Lower bounds from smaller clusters, for charges (−1, +4, −1, −2) of masses (10, 5, 1.5, 1) in a plane

Four point charges move in a continuous plane, with H = Σ pᵢ²/2mᵢ + Σᵢ<ⱼ qᵢqⱼ/rᵢⱼ and ħ = 1. Particles 1 to 4 have charges −1, +4, −1, −2 and masses 10, 5, 1.5, 1. E is the bottom of the spectrum, at zero total momentum. Labels such as 12 name groups of particles. Bound E by splitting H.

Bounds are rounded outwards (lower ones down, upper ones up). Gaps, and percentages of them, come from the printed numbers.

If H is split into pieces, E is at least the sum of their ground energies. An attraction −g/r with kinetic energy νk²/2, where the momentum k is conjugate to the separation, has the ground energy −2g²/ν. An isolated pair has ν = 1/mᵢ + 1/mⱼ:
attracting pairs | g | ν | energy alone
12 | 4 | 0.3 | −320/3
23 | 4 | 13/15 | −36.92
24 | 8 | 1.2 | −320/3

Drop the repulsions (13, 14, 34) and divide each particle's kinetic energy equally among its attractions. Rounded down, the pairs get ν₁₂ = 1/6; ν₂₃ = 11/15; ν₂₄ = 16/15, so E ≥ −2[16/(1/6) + 16/(11/15) + 64/(16/15)] ≥ −355.64. Better, particle 2 gives all to 12. Then ν₁₂ = 0.3; ν₂₃ = 2/3; ν₂₄ = 1, and E ≥ −2[16/0.3 + 16/(2/3) + 64/1] ≥ −282.67.

At zero total momentum p₁ can be eliminated, and any combination Σcₙpₙ with cⱼ − cᵢ = 1 (and c₁ = 0) is conjugate to the separation of i and j. A semidefinite program picks
k₁₂ = p₂ + 0.516p₃ + 0.656p₄, ν₁₂ = 0.288
k₂₃ = −0.065p₂ + 0.935p₃ − 0.013p₄, ν₂₃ = 0.787
k₂₄ = −0.084p₂ + 0.011p₃ + 0.916p₄, ν₂₄ = 1.162
To three decimals, Σνk² is 0.3p₂² + 0.765p₃² + 1.099p₄² + 0.199p₂·p₃ + 0.2p₂·p₄ + 0.199p₃·p₄, and twice the kinetic energy is 0.3p₂² + 0.767p₃² + 1.1p₄² + 0.2p₂·p₃ + 0.2p₂·p₄ + 0.2p₃·p₄. Unrounded, the latter minus the former is positive semidefinite. So E ≥ −2[16/0.288 + 16/0.787 + 64/1.162] ≥ −261.93.

A triple can also keep part of a repulsion. Each takes a positive part of the kinetic form, which fixes its three ν (rounded here, with their shares of the isolated values; the rest of each is spent in triples that lack that pair). Its energy is at least inf (hφ)/φ for its Hamiltonian h and any φ > 0 (Barta). Here log φ is a polynomial of 255 terms in compactified distances, and Bernstein expansions verify the infimum. With optimized shares:
123: potential −1/r₁₂ − 1.52/r₂₃ + 1/r₁₃, with ν₁₂ = 0.07590 (25%), ν₂₃ = 0.29976 (35%), ν₁₃ = 0.20618 (27%). Its pair 12 alone would have −26.35, and the triple is above −29.493.
124: potential −3/r₁₂ − 5.28/r₂₄ + 2/r₁₄, with ν₁₂ = 0.2230 (74%), ν₂₄ = 0.7551 (63%), ν₁₄ = 0.6471 (59%). Its pair 12 alone would have −80.72, and the triple is above −118.757.
234: potential −2.48/r₂₃ − 2.72/r₂₄ + 2/r₃₄, with ν₂₃ = 0.5233 (60%), ν₂₄ = 0.4419 (37%), ν₃₄ = 0.7297 (44%). Its pair 24 alone would have −33.48, and the triple is above −37.214.
So E ≥ −29.493 − 118.757 − 37.214 ≥ −185.47.

From above, 200 correlated Gaussians give E ≤ −182.85, in ball arithmetic. Relative to that energy:
pieces | E ≥ | gap | seconds
pairs, equal shares | −355.64 | 94% | –
pairs, tuned shares | −282.67 | 55% | –
pairs, mixed momenta | −261.93 | 43% | 0.03
triples | −185.47 | 1.4% | 78
Thus −185.47 ≤ E ≤ −182.85, from the row for triples. Triples close 97% of the gap that pairs leave.

The rest is uncertified. The triples' own trial energies add up to −184.38, so up to about 42% of their gap comes from bounding them, and the rest from the splitting. With the repulsions dropped, the best triples would give about −259. In the Gaussian state the repulsion is 9.40 (13), 35.2 (14) and 14.6 (34), or 75% of the pairs' gap of 79.08. Each triple's mean in that state exceeds its bound. The last column is the loss, relative to |E|, of the best splitting without that triple and its copies.
triple | mean | excess, over all copies | loss without it
123 | −28.865 | 0.628 | 6.6%
124 | −117.706 | 1.051 | 22%
234 | −36.287 | 0.927 | 9.8%

The relaxations' optimal ⟨1/r⟩, beside the Gaussian state's:
pairs | coupling | pairs' optimum | triples' optimum | Gaussians
12 | −4 | 55.6 | 51 | 51.3
13 | +1 | dropped | 9.4 | 9.40
14 | +2 | dropped | 17 | 17.6
23 | −4 | 20.3 | 11 | 10.3
24 | −8 | 27.5 | 22 | 22.3
34 | +2 | dropped | 7.1 | 7.32